Testing a 2-RDM bound against second-order perturbation theory: one C–C π bond and one C–C σ bond of acrylamide with the three bonds at C3 each 16° out of plane

Acrylamide (C₃H₅NO, SMILES C=CC(N)=O, with its heavy atoms numbered from the left), with the three bonds at C3 each 16° out of plane. Bond lengths in Å: C1–C2 1.32; C2–C3 1.49. We keep 4 electrons in 4 localized RHF/6-31G* orbitals, and freeze the other 34. Filled in the mean field: 1 = σ(C2–C3), 2 = π(C1–C2). Empty: 3 = π*(C1–C2), 4 = σ*(C2–C3).

H = Σ h_pq E_pq + ½ Σ (pq|rs)(E_pq E_rs − δ_qr E_ps), where E_pq = a_p†a_q + b_p†b_q, and a and b annihilate up and down electrons. Our bounds are for this finite model, defined by these rounded integrals, with h_pq = h_qp, (pq|rs) = (qp|rs) = (rs|pq) and all others zero. All energies are in millihartree.
h11 = −2264, h22 = −1599, h33 = −1287, h44 = −1237, h12 = −23, h13 = −2, h14 = −111, h23 = 213, h24 = −2, h34 = 1
(11|11) = 727, (11|22) = 383, (11|33) = 384, (11|44) = 652, (22|22) = 452, (22|33) = 462, (22|44) = 386, (33|33) = 502, (33|44) = 392, (44|44) = 639
(12|12) = 21, (13|13) = 19, (14|14) = 153, (23|23) = 134, (24|24) = 14, (34|34) = 18
(11|12) = 9, (11|13) = 3, (11|14) = −14, (11|23) = −109, (11|24) = 3, (22|12) = 5, (22|13) = −3, (22|14) = 69, (22|23) = −14, (33|12) = 5, (33|13) = −3, (33|14) = 80, (33|23) = 5, (44|12) = 8, (44|13) = 2, (44|14) = −4, (44|23) = −107, (44|24) = 2, (44|34) = 1
(12|13) = −19, (12|14) = 4, (12|23) = −6, (12|24) = 12, (12|34) = −16, (13|14) = −1, (13|23) = 2, (13|24) = −13, (13|34) = 17, (14|23) = −36, (14|34) = 2, (23|24) = −2, (23|34) = 1, (24|34) = −14

To see why a bound on the energy E of the lowest singlet is loose, we weaken the correlation. Let F = Σ ε_p n_p, where ε is the diagonal of the Fock matrix, and replace H by F + λ(H − F). Does the bound get the energy right to second order in λ, and which conditions make it do so? The variational 2-RDM (two-electron reduced density matrix) lower bound, or bootstrap, is a semidefinite program. Its unknowns are the one- and two-body moments (expectation values), and it minimizes ⟨H⟩ under conditions that the true state meets. The moments that it finds, the minimizer, need not be those of any state. They can be taken real, and averaged over spin rotations. We start with the sum rules ⟨N⟩ = 4, ⟨E_pq N⟩ = 4⟨E_pq⟩ and ⟨S²⟩ = 0, and with ⟨O†O⟩ ≥ 0 for every O that removes two electrons (the P condition), adds two (Q) or moves one (G). At each step we try further conditions, shortlist them by their results, and from that list keep the cheapest that gains at least nine tenths as much as the best, as λ → 0 when we aim at weak coupling and otherwise at λ = 1.

For orbital 1, say, α1 = a1†a1, β1 = b1†b1, α1′ = 1 − α1, n1 = E11, m1 = 2 − n1, S1 is its spin, and s1 and d1 project on single and double occupation. A configuration lists the number of electrons in each orbital. The upper bound comes from a trial state, here the lowest singlet eigenvector, at −5096.282. Its main configurations, with their weights rounded down, are 2200 95.8%, 2020 3.3%, 0202 0.55%, 1111 0.14%, 0022 0.02%. Numbers are computed in floating point unless they are called proved. Proved bounds are rounded outwards. Unproved energies and gains can be off by 1 in their last digit, as we round them so that they add up. Working uses the printed numbers, an expectation value given without working uses the unrounded moments, and a 0 may be a small number rounded.

The ε_p = h_pp + Σ_i [2(pp|ii) − (pi|pi)], summed over filled i, are −792, −402, 252 and 672. The mean-field determinant has ⟨H⟩ = −5057.
Second-order perturbation theory lowers the energy by λ² times the sum over excitations of a squared matrix element divided by the rise in F. That is 134²/1308 ≈ 13.73 for 22→33, 153²/2928 ≈ 7.99 for 11→44, 4(13² − (−13)·(−36) + 36²)/2118 ≈ 1.88 for 12→34, 19²/2088 ≈ 0.17 for 11→33, 14²/2148 ≈ 0.09 for 22→44 and 0.01 for the rest, which add up to 23.87.

At λ = 1, ½ and ¼, the lowest singlet's energy less the determinant's, divided by λ², is −39.282, −29.663 and −26.450. The gaps that P, Q and G leave, divided by λ², are 1.273, 0.930 and 0.797. Their limit as λ → 0 comes from another semidefinite program, for the first- and second-order changes in the moments, and is 0.689. It isn't zero, so P, Q and G get even the second-order energy wrong.

Step 1. We aim at weak coupling, and look at λ = ¼, with the lowest eigenvector there as the trial state. We show a few of the moments, rounded, in units of 10⁻⁶. We mostly pick ones that differ a lot from the trial state's, or that a test below depends on.
moment | meaning | trial state | minimizer
d3 | π*(C1–C2) doubly occupied | 845 | 873
d4 | σ*(C2–C3) doubly occupied | 203 | 227
m1m2 | holes in σ(C2–C3) times holes in π(C1–C2) | 62 | 175
n3n4 | electrons in π*(C1–C2) times electrons in σ*(C2–C3) | 62 | 175
S1·S3 | spin correlation of σ(C2–C3) and π*(C1–C2) | 15 | 14
E32² | a pair from π(C1–C2) to π*(C1–C2) | −57913 | −58783
E41² | a pair from σ(C2–C3) to σ*(C2–C3) | −28312 | −29680
Against the trial state, the minimizer changes the terms of H that move no electrons by +0.051. Among the others, it saves most on moving a pair from σ(C2–C3) to σ*(C2–C3) (−0.052), then a pair from π(C1–C2) to π*(C1–C2) (−0.029).

To leading order, a double excitation's probability is the square of its amplitude, the moment that moves two electrons from given filled to given empty spin orbitals. So the sum of those squares, divided by half the number of excited electrons, should be at most 1 to that order. It is 0.999 in the trial state and 1.026 in the minimizer, which gets more amplitude than it pays for in excited electrons.

To find the numbered tests, we scan thousands of simple inequalities at the minimizer, and pick a few that it breaks, favouring short ones with a large estimated gain.

(1) The spin of σ(C2–C3) can couple to π*(C1–C2) only while that holds one electron, and S1·S3 is −¾ in a singlet and ¼ in a triplet. So S1·S3 ≤ ¼ s3.
⟨¼ s3 − S1·S3⟩ = ¼(36) − 14 = −5, which is impossible. The trial state gives 0.8.

Erdahl's T2 condition is ⟨O†O + OO†⟩ ≥ 0 for any sum O of products of a creator followed by two annihilators. The three-body terms cancel.
(2) This tests the amplitude for moving two electrons from σ(C2–C3) and π*(C1–C2) to π(C1–C2) and σ*(C2–C3) with the T2 operators u = b4†a1a4, v = b4†a2a3 and w = b3†a2a4, writing (u,v) for ⟨u†v + vu†⟩.
(u,u) = ⟨α1α4β4′ + α1′α4′β4⟩ = ⟨½ n4 − d4 + ⅔ S1·S4⟩ = ½(494) − 227 + ⅔(−28) ≈ 1.3
(v,v) = ⟨α2α3β4′ + α2′α3′β4⟩ = ⟨½ n3 − ¼ m2n3 + ¼ m2n4 − ¼ n3n4 + ⅓ S2·S3 + ⅓ S2·S4 + ⅓ S3·S4⟩ = ½(1783) − ¼(3527) + ¼(173) − ¼(175) + ⅓(−28) + ⅓(11) + ⅓(−13) = −0.75, which is already impossible
(w,w) = ⟨α2β3′α4 + α2′β3α4′⟩ = ⟨½ n4 + ¼ m2n3 − ¼ m2n4 − ¼ n3n4 + ⅓ S2·S3 + ⅓ S2·S4 + ⅓ S3·S4⟩ = ½(494) + ¼(3527) − ¼(173) − ¼(175) + ⅓(−28) + ⅓(11) + ⅓(−13) ≈ 1032
(u,v) = ⟨a1†a4†a3a2⟩ = ⟨⅙ E12E43 − ⅙ E42E13⟩ = ⅙(38) − ⅙(37) ≈ 0.2
(u,w) = ⟨−a2†b4†b3a1⟩ = ⟨−⅓ E21E43 − ⅙ E41E23⟩ = −⅓(665) − ⅙(−595) = −122.5
(v,w) = ⟨−a4†b4†b3a3⟩ = ⟨−½ E43²⟩ = −½(238) = −119
For O = 6u + 4v + w, (O,O) = 36(1.3) + 16(−0.75) + 1032 + 48(0.2) + 12(−122.5) + 8(−119) ≈ −1346, which is impossible. The trial state gives 176.

T1 is like T2, but for products of three annihilators. T2′ extends T2 by letting each of its two squares add its own single annihilators, on any of the same orbitals, to O. Three sets in braces give the orbitals for each of O's three factors. Doublet or quartet limits O to that spin. We can ask that a few orbitals have a positive reduced density matrix, with only the electron numbers and spins that the other orbitals can complete. Its higher moments are new unknowns, shared with any other condition on those orbitals.
A condition's cost is its number of Lagrange multipliers: one for an equation or inequality, and r(r + 1)/2 for each spin block with r rows, which makes 424 for P, Q and G.
Several candidates are chosen in advance, with each factor on all the filled or all the empty orbitals. They include two blocks of T2′ that we already expect, together, to get the second order right. To search for good orbitals for another condition, we estimate the gains of many choices at the λ that we look at, solve with up to three of the most promising, and list the best at that λ. Other candidates may just take the orbitals of a numbered test. In all we solve with 15 conditions, and list 13.
condition | cost | gap/λ² at 1 | at ½ | at ¼ | as λ → 0
(2) alone | 1 | 0.874 | 0.406 | 0.307 | 0.252
quartet T1 | 10 | 1.273 | 0.930 | 0.797 | 0.689
density matrix of {1,3} | 15 | 1.216 | 0.904 | 0.779 | 0.677
T2 on {1,2}†{3,4}{3,4} | 39 | 1.273 | 0.930 | 0.797 | 0.689
T2′ on {1,2}†{3,4}{3,4} | 139 | 0.519 | 0.233 | 0.150 | 0.096
T2′ on {3,4}†{1,2}{1,2} | 139 | 0.571 | 0.273 | 0.185 | 0.128
density matrices of {1,2,3} and {1,2,4} | 156 | 0.414 | 0.048 | 0.008 | 0.000
T2 on {1,2}†{1,2}{3,4} | 172 | 0.292 | 0.099 | 0.064 | 0.053
T2 on {3,4}†{1,2}{3,4} | 172 | 0.405 | 0.181 | 0.129 | 0.108
doublet T1 | 210 | 0.037 | 0.007 | 0.001 | 0.000
all of T1 | 220 | 0.037 | 0.007 | 0.001 | 0.000
T2′ on {1,4}†{3}{1,2,3,4} | 274 | 0.599 | 0.413 | 0.349 | 0.313
T2′ on {1,2}†{3,4}{3,4} plus T2′ on {3,4}†{1,2}{1,2} | 278 | 0.361 | 0.119 | 0.050 | 0.000
The cheapest that gets the second order right, to these digits, is the density matrices of {1,2,3} and {1,2,4}. We keep the density matrices of {1,2,3} and {1,2,4}.

Step 2. We aim at full strength, and look at λ = 1. The unit is now 10⁻⁴.
moment | meaning | trial state | minimizer
m1m2 | holes in σ(C2–C3) times holes in π(C1–C2) | 23 | 47
n3n4 | electrons in π*(C1–C2) times electrons in σ*(C2–C3) | 23 | 47
S1·S2 | spin correlation of σ(C2–C3) and π(C1–C2) | −10 | −4
E32² | a pair from π(C1–C2) to π*(C1–C2) | −3626 | −3676
E41² | a pair from σ(C2–C3) to σ*(C2–C3) | −1508 | −1557
Against the trial state, the minimizer changes the terms of H that move no electrons by +1.15. Among the others, it saves most on moving a pair from σ(C2–C3) to σ*(C2–C3) (−0.75), then a pair from π(C1–C2) to π*(C1–C2) (−0.67).

(3) This tests the amplitude for moving two electrons from σ(C2–C3) and π*(C1–C2) to π(C1–C2) and σ*(C2–C3) with the T2 operators u = E21a4, v = E34a4 and w = E12a4.
(u,u) = ⟨m1 − ½ m1m2 − ½ m1n4 + ½ m2n4 − 2 S1·S2⟩ = 136 − ½(47) − ½(263) + ½(48) − 2(−4) = 13
(v,v) = ⟨½ n3 + d4 − ½ n3n4⟩ = ½(716) + 64 − ½(47) = 398.5
(w,w) = ⟨m2 − ½ m1m2 + ½ m1n4 − ½ m2n4 − 2 S1·S2⟩ = 715 − ½(47) + ½(263) − ½(48) − 2(−4) = 807
(u,v) = ⟨½ E21E43⟩ = ½(206) = 103
(u,w) = ⟨E21²⟩ = 33
(v,w) = ⟨½ E12E43⟩ = ½(7) = 3.5
For O = 16u − 4v − w, (O,O) = 256(13) + 16(398.5) + 807 − 128(103) − 32(33) + 8(3.5) = −3701, which is impossible. The trial state gives 1251.

condition | cost | gap/λ² at 1 | at ½ | at ¼ | as λ → 0
(3) for every choice of orbitals | 24 | 0.259 | 0.048 | 0.008 | 0.000
T1 on {1,2}{1,2}{3,4} | 39 | 0.201 | 0.041 | 0.008 | 0.000
T2 on {1,2}†{1,2}{3,4} | 172 | 0.201 | 0.041 | 0.008 | 0.000
T2 on {3,4}†{1,2}{3,4} | 172 | 0.203 | 0.042 | 0.008 | 0.000
all of T1 | 220 | 0.020 | 0.004 | 0.001 | 0.000
quartet T2 | 300 | 0.020 | 0.004 | 0.001 | 0.000
We keep all of T1.

At λ = 1 the gap is now 0.020, and the error in the second-order energy has gone from 0.689 to 0.000. Leaving out each addition in turn would lose 0.017 and 0.394 at λ = 1. For comparison, P, Q and G would leave 0.037 with all of T1 at a cost of 220, or 0.003 with all of T2′ at a cost of 2928.

For the conditions that we kept, the Lagrange multipliers write H as a constant plus terms with nonnegative expectation values (a sum-of-squares certificate, too long to print). Rounding them and the trial state, checking in exact arithmetic and rounding the result outwards proves −5096.302 ≤ E ≤ −5096.281.
Evaluating the certificate in the trial state shows where the remaining gap is, rounded so as to add up: 0.001 in Q, 0.013 in G, 0.005 in the density matrices of {1,2,3} and {1,2,4} and 0.001 in all of T1. The other condition has under 0.001.